Delsarte–Yudin bounds for 58 particles on the sphere S⁶ with the Riesz repulsion 1/r²

N = 58 classical particles lie on the unit sphere in ℝ⁷, and r is the chord between two. The energy E sums 1/r² over all 1653 pairs, and E₀ is its minimum.

Bounds are rounded outwards (lower ones down, upper ones up). Gaps come from the printed bounds.

With t = x·y = 1 − r²/2, a pair has f(t) = 1/(2 − 2t). The zonal polynomials of S⁶ are P₁ = t, P₂ = (7t² − 1)/6, P₃ = (3t³ − t)/2, P₄ = (33t⁴ − 18t² + 1)/16, P₅ = (143t⁵ − 110t³ + 15t)/48, P₆ = (143t⁶ − 143t⁴ + 33t² − 1)/32, … By the addition theorem, each structure factor S_k = 1 + (1/29) Σ_pairs P_k(t) is a sum of squares. For h = Σ c_k P_k,
E = 1682 c₀ − 29 h(1) + Σ_pairs (f − h) + 29 Σ_(k≥1) c_k S_k,
so E₀ ≥ 1682 c₀ − 29 h(1) if h ≤ f and c₁, c₂, … ≥ 0.

Where should h touch f? The uniform moments are ⟨t^j⟩ = 0, 1/7, 0, 1/21, 0, 5/231, … If S₁ to S_m vanished, a particle's 57 partners would have Σ t^j = 58⟨t^j⟩ − 1 = −1, 51/7, −1, 37/21, −1, 59/231, … up to j = m. Rule m, the Gauss or Radau quadrature for these sums, puts w partners at each root t of a polynomial. As f's derivatives are nonnegative, its Hermite interpolant there is an h ≤ f. Each has c_k ≥ 0, and proves E₀ ≥ 29 Σ w f. The last column is the rule's own 1 + Σ w P_(m+1)(t), which no real configuration can make negative. All entries are calculated from the unrounded t and w.
m | polynomial | t (w) | f(t) | lower bound | S_(m+1)
1 | 57t + 1 | −0.018 (57) | 0.4914 | 812 | −8.5
2 | (t + 1)(98t − 11) | −1 (6.65), 0.112 (50.35) | 0.2500, 0.5632 | 870.5 | −8.4
3 | 175t² + 21t − 22 | −0.420 (25.14), 0.300 (31.86) | 0.3522, 0.7139 | 916.41 | −1.5
4 | (t + 1)(99t² − t − 11) | −1 (1.07), −0.328 (28.28), 0.338 (27.65) | 0.2500, 0.3764, 0.7558 | 922.44 | −0.17
5 | 69t³ + 63t² − 9t − 7 | −0.937 (1.44), −0.318 (28.26), 0.341 (27.31) | 0.2582, 0.3795, 0.7589 | 922.714 | 3.5
At m = 6, the rule has a root outside (−1, 1). Rule 5 has S₇ = 0.67, S₈ = 0.26, S₉ = 0.65, S₁₀ = 1.5, S₁₁ = 0.96, and nothing negative up to k = 20, so by duality those degrees add nothing.

For an explicit h of degree 5, round the nodes to −0.95, −0.95, −0.3, −0.3, 0.35, 0.35 (doubled where h is tangent). Calculated unrounded and shown to 6 decimals, f's divided differences are
order 0: 0.25641, 0.25641, 0.384615, 0.384615, 0.769231, 0.769231
order 1: 0.131492, 0.197239, 0.295858, 0.591716, 1.183432
order 2: 0.101148, 0.151722, 0.455166, 0.910332
order 3: 0.077806, 0.233419, 0.700256
order 4: 0.119702, 0.359105
order 5: 0.184157
h = 0.25641 + 0.131492(t + 0.95) + 0.101148(t + 0.95)² + 0.077806(t + 0.95)²(t + 0.3) + 0.119702(t + 0.95)²(t + 0.3)² + 0.184157(t + 0.95)²(t + 0.3)²(t − 0.35)
= 0.498168 + 0.492565t + 0.521347t² + 0.608638t³ + 0.515639t⁴ + 0.184157t⁵
= 0.5972 + 0.723347 P₁ + 0.687947 P₂ + 0.500198 P₃ + 0.250007 P₄ + 0.061815 P₅.
Here f − h = (t + 0.95)²(t + 0.3)²(t − 0.35)² f⁽⁶⁾(ξ)/720 ≥ 0, h(1) = 2.82051 and E₀ ≥ 922.69.

The best of 1000 numerical descents has, numerically, 3 kinds of site (42 + 14 + 2), with t from −1 to 0.511. Its verified energy gives 922.714 ≤ E₀ ≤ 923.518. Random positions average 1033.1, so the correlation energy (the amount that the upper bound saves) is 109.6. Relative to the correlation energy, the gap is 102% at degree 1, 48% at 2, 6.5% at 3, 0.98% at 4 and 0.73% at 5.

Of the remaining gap of 0.804, Σ (f − h) supplies 66.4% (all shares are uncertified, and from unrounded values). Here the trial's pairs are assigned to the relaxed optimum's nearest shell in t:
r | partners, relaxed | partners, trial | share of gap
1.148 | 27.3 | 28 | 57.4%
1.623 | 28.3 | 28 | 7.9%
1.968 | 1.44 | 1 | 1.1%
The S_k supply 33.6%. Forbidding P_k at degree 5 adds the last column to the relative gap. A 0 means zero within the solvers' tolerance.
k | c_k | relaxed S_k | trial S_k | share of gap | loss
1 | 0.721 | 0 | 0 | 0% | 350%
2 | 0.682 | 0 | 0.00058 | 1.4% | 101%
3 | 0.492 | 0 | 0 | 0% | 43%
4 | 0.242 | 0 | 0.037 | 32.2% | 5.7%
5 | 0.0594 | 0 | 0 | 0% | 0.25%

No slack term can exceed the gap, so a ground state has every r ≥ 0.61 (by interval bounds on the last f − h; the trial's least is 0.989) and S₁ ≤ 0.804/(29c₁) ≤ 0.039, or |Σx| ≤ 1.6.